An electron in a layer with image forces and an electric field: hypervirial bounds

In effective atomic units, H = −½ d²/dz² + 0.25/z + 0.25z acts in the 1D continuum region 0 < z < 4, with ψ = 0 on both walls. The 1/z term is the repulsion from an image charge. The electric force is 0.25, towards the left wall. Use moments of the density to locate E, the second level, and its force on the wall at z = R = 4, meaning −∂E/∂R at fixed potential.

Bounds, including intermediate ones, are rounded outwards (lower ones down, upper ones up). Gaps come from the printed numbers.

With z = 4x and e = 32E, u = ψ obeys −u″ + Qu = eu, where Q = 2/x + 32x. Let ∫u² dx = 1 and w = u′(1)². For g(0) = 0, the commutator with g∂ + ∂g gives ⟨Dg⟩ = g(1)w, where Dg = ½g‴ + 2(e − Q)g′ − Q′g. So
  g = x: w = 2e − 2⟨1/x⟩ − 96⟨x⟩
  g = x²: w = 4e⟨x⟩ − 6 − 160⟨x²⟩
  g = x³: w = 6e⟨x²⟩ + 3 − 10⟨x⟩ − 224⟨x³⟩
  g = x⁴: w = 8e⟨x³⟩ + 12⟨x⟩ − 14⟨x²⟩ − 288⟨x⁴⟩
  g = x⁵: w = 10e⟨x⁴⟩ + 30⟨x²⟩ − 18⟨x³⟩ − 352⟨x⁵⟩
  g = x⁶: w = 12e⟨x⁵⟩ + 60⟨x³⟩ − 22⟨x⁴⟩ − 416⟨x⁶⟩
  g = x⁷: w = 14e⟨x⁶⟩ + 105⟨x⁴⟩ − 26⟨x⁵⟩ − 480⟨x⁷⟩
  g = x⁸: w = 16e⟨x⁷⟩ + 168⟨x⁵⟩ − 30⟨x⁶⟩ − 544⟨x⁸⟩
If Dg > 0 inside and g(1) ≤ 0, the two sides have opposite signs, so no level has that e. Dg is linear in e, so checking two energies excludes all between. The windows below are placed knowing the levels, from local-energy bounds.

g = −x − 7x² + 7x³ + 220x⁴ − 764x⁵ + 1028x⁶ − 631x⁷ + 148x⁸ has g(1) = 0 and
  x·Dg = e(−2x − 28x² + 42x³ + 1760x⁴ − 7640x⁵ + 12336x⁶ − 8834x⁷ + 2368x⁸) + 2 + 63x + 2666x² − 24880x³ + 73864x⁴ − 152231x⁵ + 310198x⁶ − 432088x⁷ + 302880x⁸ − 80512x⁹.
At e = 38 that is 2 − 13x + 1602x² − 23284x³ + 140744x⁴ − 442551x⁵ + 778966x⁶ − 767780x⁷ + 392864x⁸ − 80512x⁹, which stays above 1.5 on 0 < x < 1, coming closest near x = 0.23.
At e = 45 that is 2 − 27x + 1406x² − 22990x³ + 153064x⁴ − 496031x⁵ + 865318x⁶ − 829618x⁷ + 409440x⁸ − 80512x⁹, which stays above 0.25 on 0 < x < 1, coming closest near x = 0.17.
This excludes 38 ≤ e ≤ 45.

g = −6x² − 8x³ + 214x⁴ − 665x⁵ + 878x⁶ − 542x⁷ + 129x⁸ has g(1) = 0 and
  x·Dg = e(−24x² − 48x³ + 1712x⁴ − 6650x⁵ + 10536x⁶ − 7588x⁷ + 2064x⁸) + 12x + 2648x² − 21986x³ + 66442x⁴ − 137858x⁵ + 269844x⁶ − 369118x⁷ + 260160x⁸ − 70176x⁹.
At e = 48 that is 12x + 1496x² − 24290x³ + 148618x⁴ − 457058x⁵ + 775572x⁶ − 733342x⁷ + 359232x⁸ − 70176x⁹, which stays above 0.4x on 0 < x < 1, coming closest near x = 0.89.
At e = 50 that is 12x + 1448x² − 24386x³ + 152042x⁴ − 470358x⁵ + 796644x⁶ − 748518x⁷ + 363360x⁸ − 70176x⁹, which stays above 0.82x on 0 < x < 1, coming closest near x = 0.64.
This excludes 48 ≤ e ≤ 50.

Local-energy bounds show that the second level is the only one between e = 50 and 87, with the next Δ ≈ 50.0 higher. For each degree of g, linear programs extend chains of excluded windows inwards from those two values until the steps become small, each aimed part of the way to the known level and checked exactly. On what is left, any g with g(1) = 1 puts w between the extremes of Dg.
degree | new windows | e ≥ | e ≤ | gap/Δ | w ≥ | w ≤ | seconds
4 | 0 | 50 | 87 | 0.74 | – | – | 0.05
6 | 0 | 50 | 87 | 0.74 | – | – | 0.07
8 | 1 | 51 | 87 | 0.72 | – | – | 0.1
10 | 3 | 55 | 87 | 0.64 | – | – | 0.1
12 | 12 | 58.6 | 62.4 | 0.076 | 59 | 70 | 0.5
14 | 14 | 60.3 | 61.9 | 0.032 | 63.9 | 68.3 | 0.6
16 | 14 | 61.14 | 61.88 | 0.015 | 66.2 | 68.3 | 0.7
The best of these give 1.910 ≤ E ≤ 1.934, and the force w/(2R³) = w/128 lies between 0.517 and 0.534.

The eigenfunction has e ≈ 61.85, ⟨1/x⟩ ≈ 2.991, ⟨x⟩ ≈ 0.5160 and ⟨x²⟩ ≈ 0.3342 (uncertified), so the first relation reads w ≈ 123.70 − 5.98 − 49.54 ≈ 68.2.